Sums of squares for a spin-½ chain with XXZ, YY and X terms

Each site n ∈ ℤ has a spin ½, with Pauli matrices Xₙ, Yₙ, Zₙ, and

H = Σₙ [−XₙXₙ₊₁Zₙ₊₂ + 2 YₙYₙ₊₁ − 0.5 Xₙ].

Bound the ground-state energy per site, e, by writing H as a constant plus squares.

Bounds are rounded outwards (lower ones down, upper ones up), but values after ≈ are rounded to the nearest. Gaps come from the printed numbers, unless stated otherwise.

Term by term, e ≥ −3.5. Anticommuting terms do better: (−X₁X₂Z₃ + 2Y₃Y₄ − 0.5X₃)² = 5.25, so e ≥ −√5.25 ≥ −2.292.

A square A†A has a nonnegative mean, and a Pauli string's lies in [−1, 1]. Write ≃ for equality once summed over translates.
A = 9 − 2X₃ + 8Y₃Y₄ − 4X₁X₂Z₃ has A†A = 165 − 36X₃ + 144Y₃Y₄ − 72X₁X₂Z₃ ≃ 165 − 36X₁ + 144Y₁Y₂ − 72X₁X₂Z₃.
The summand of H is then ≃ (1/72) A†A − 55/24, so e ≥ −55/24 ≈ −2.2917. That does no better than the anticommuting sets.

Matrix-product states of bond dimension χ give e ≤ −2.032 (χ = 2), −2.091 (χ = 4) and −2.149 (χ = 8 to 32). The best product state found has −2.031, which puts the correlation energy at about 0.118. Gaps to −2.149 below are fractions of that.

A semidefinite program finds the best squares built from all strings, of limited length, in a window of sites, with leftover terms of H bounded by their size:

most factors | most sites spanned | window | strings | e ≥ | gap | time
1 | 1 | 4 | 13 | −3.043 | 758% | 0.02 s
1 | 1 | 12 | 37 | −3.039 | 754% | 0.04 s
2 | 2 | 4 | 40 | −2.266 | 99% | 0.04 s
2 | 2 | 10 | 112 | −2.250 | 86% | 0.4 s
2 | 3 | 6 | 100 | −2.245 | 81% | 0.3 s
3 | 3 | 4 | 112 | −2.249 | 85% | 0.2 s
3 | 3 | 6 | 208 | −2.243 | 80% | 3 s
2 | 3 | 10 | 184 | −2.232 | 70% | 3 s

So −2.232 ≤ e ≤ −2.149. The lower bound comes from the row (2, 3, 10), by a separate certificate that is not printed. The row (2, 3, 6) falls from −2.245 to −2.251 when the squares may not use XₙYₙ₊₁ anywhere, −2.248 without Xₙ and −2.248 without YₙZₙ₊₁. Dropping XₙYₙ₊₂, Zₙ, YₙXₙ₊₁, YₙXₙ₊₂ or YₙYₙ₊₁ alone widens its unrounded gap by under 2%. Other strings, which it uses no more than these, were not tested.

uncertified mean | best row's optimum | trial state
XₙXₙ₊₁Zₙ₊₂ | 0.348 | 0.227
YₙYₙ₊₁ | −0.914 | −0.931
Xₙ | 0.109 | 0.120